Bounds on the spin states of a square of two-orbital ions with six electrons

The cluster has eight orbitals and six electrons, with model parameters in eV:
- ions A, B, C and D: orbitals a and b at ε = 0, with b raised by 0.5; U = 1.5, J = 0.3
Each atom has Σ εᵢnᵢ + U Σ nᵢ↑nᵢ↓, plus Kanamori's (U − 5J/2)nᵢnⱼ − 2J Sᵢ·Sⱼ + J(c†ᵢ↑c†ᵢ↓cⱼ↓cⱼ↑ + h.c.) for each pair of its orbitals. The hopping −t Σσ (c†ᵢσ cⱼσ + h.c.) has t = 1.4 for A(a)–B(a), B(a)–C(a), C(a)–D(a) and A(a)–D(a); t = 0.35 for A(b)–B(b), B(b)–C(b), C(b)–D(b) and A(b)–D(b).

E(S) is this finite model's lowest energy with total spin S, measured from 2.2 eV, the rounded minimum without hopping. Which spin is lowest, and how much of the Hilbert space does a proof need?

Bounds are rounded outwards (lower ones down, upper ones up). Unless stated otherwise, differences and percentages come from the printed numbers.

Write n(s) for an atom with n electrons and spin s. The atomic multiplets used below are
- A, B, C and D: 0(0) at 0; 1(1/2) at 0 and 0.5; 2(1) at 1.1; 2(0) at 1.417 and 1.7; 3(1/2) at 3.5

Sort the states of spin S into classes by the multiplet on each atom, merging classes that differ by a symmetry of the bond pattern. If a state's parts have lengths xₖ, then ⟨H⟩ ≥ Σ fₖxₖ² − 2Σ τₖₗxₖxₗ, where fₖ is class k's atomic energy and τₖₗ, for l < k, is the norm of the hopping between two classes. So this comparison matrix's lowest eigenvalue bounds E(S) from below. H also conserves the parity of the electron count in each of {A(a), B(a), C(a), D(a)} and {A(b), B(b), C(b), D(b)}, so each parity sector can have its own matrix, and E(S) is at least the least of their bounds. Numerically a lowest state lies in (even, even) for S = 0 and (odd, odd) for S = 3. There the matrix has 92 classes for S = 0 and three classes for S = 3, of which the table lists the main ones.

class | A B C D | f | τ to earlier rows, S = 0 | τ to earlier rows, S = 3 | x² at the bound, S = 0 | true weight
1 | 2(1) 1(1/2) 2(1) 1(1/2) | 0 | – | no such state | 0.031 | 0.104
2 | 2(1) 2(1) 1(1/2) 1(1/2) | 0 | 0.857 to 1 | no such state | 0.105 | 0.226
3 | 2(1) 1(1/2) 2(1) 1(1/2) | 0.5 | no such state | – | – | –
4 | 2(1) 2(1) 1(1/2) 1(1/2) | 0.5 | no such state | 2.47 to 3 | – | –
5 | 2(1) 1(1/2) 2(0) 1(1/2) | 0.6 | 0.606 to 2 | no such state | 0.032 | 0.071
6 | 2(1) 2(0) 1(1/2) 1(1/2) | 0.6 | 0.495 to 1, 0.495 to 5 | no such state | 0.039 | 0.023
7 | 2(1) 1(1/2) 2(0) 1(1/2) | 0.817 | 2.34 to 2, 0.954 to 6 | no such state | 0.063 | 0.074
8 | 2(1) 2(0) 1(1/2) 1(1/2) | 0.817 | 2.70 to 1, 1.35 to 5, 0.200 to 7 | no such state | 0.048 | 0.076
9 | 2(1) 2(1) 2(1) 0(0) | 1.1 | no such state | 2.47 to 4 | – | –
10 | 2(1) 2(1) 2(0) 0(0) | 1.417 | 2.70 to 2, 0.350 to 8 | no such state | 0.041 | 0.055
11 | 3(1/2) 1(1/2) 1(1/2) 1(1/2) | 1.8 | 2.42 to 2, 1.98 to 6, 0.337 to 8 | no such state | 0.089 | 0.057
12 | 3(1/2) 1(1/2) 2(1) 0(0) | 2.4 | 2.80 to 1, 1.40 to 5, 0.337 to 7, 0.337 to 10, 0.350 to 11 | no such state | 0.031 | 0.052
13 | 3(1/2) 2(1) 1(1/2) 0(0) | 2.4 | 2.42 to 2, 0.990 to 6, 0.337 to 8, 0.175 to 12 | no such state | 0.035 | 0.041
14 | 3(1/2) 1(1/2) 2(0) 0(0) | 3.217 | 1.71 to 7, 1.71 to 10, 1.91 to 11, 1.65 to 13 | no such state | 0.036 | 0.00003
the rest | … | … | … | … | 0.450 | 0.221

With their entries unrounded, the whole matrices' lowest eigenvalues are at least −8.630 and −2.865. Next, keep all states below a cut in f. Alone they give an upper bound. Keeping their coupling to the rest, whose own block is replaced by floors from its comparison matrix, gives a lower bound. For S = 0 the cuts keep 102, 666 and 1140 of 1176 states. The last row is a verified diagonalization, and the others took 15 s in all.

method | E(0) | E(1) | E(2) | E(3)
classes by charge alone | ≥ −10.068 | ≥ −9.765 | ≥ −7.836 | ≥ −3.538
classes by multiplet | ≥ −8.630 | ≥ −9.047 | ≥ −7.065 | ≥ −2.865
classes by multiplet and parity | ≥ −8.630 | ≥ −9.047 | ≥ −7.065 | ≥ −2.865
cut at 1 eV | [−8.630, −3.062] | [−9.047, −2.929] | [−7.065, −2.863] | [−2.865, −1.974]
cut at 3 eV | [−6.270, −5.003] | [−5.819, −5.177] | [−5.158, −5.157] | [−2.865, −2.864]
cut at 6 eV | [−5.603, −5.589] | [−5.526, −5.525] | [−5.158, −5.157] | [−2.865, −2.864]
all states | [−5.6026, −5.6025] | [−5.5260, −5.5259] | [−5.1574, −5.1573] | [−2.8650, −2.8649]

For S = 0 the multiplet bound in the sector shown misses the last row's upper end by 3.0275 eV, or 54% of |E(0)|, which measures the gain from hopping. Making the true state's couplings between classes all negative accounts for 47% of the unrounded slack; that part is interference around loops of classes. The ground state is a singlet, and the triplet is 76.5 to 76.7 meV higher. Given its upper bound, the rows down to the cut at 6 eV already exclude the other spins shown. Comparing the bounds by multiplet and parity with each other would wrongly favour S = 1.

With every hopping scaled, the bound by multiplet and parity and a numerical eigenvector give these brackets.

factor | E(0) | E(1) | E(2) | E(3) | width/|E(0)|
0.25 | [−1.285, −0.873] | [−1.386, −0.805] | [−0.941, −0.745] | [−0.27357, −0.27356] | 47%
0.5 | [−3.594, −2.338] | [−3.821, −2.237] | [−2.918, −2.124] | [−1.12792, −1.12791] | 54%
1.5 | [−13.793, −8.995] | [−14.370, −8.937] | [−11.267, −8.264] | [−4.61023, −4.61022] | 53%
2 | [−18.996, −12.433] | [−19.721, −12.386] | [−15.484, −11.392] | [−6.35777, −6.35776] | 53%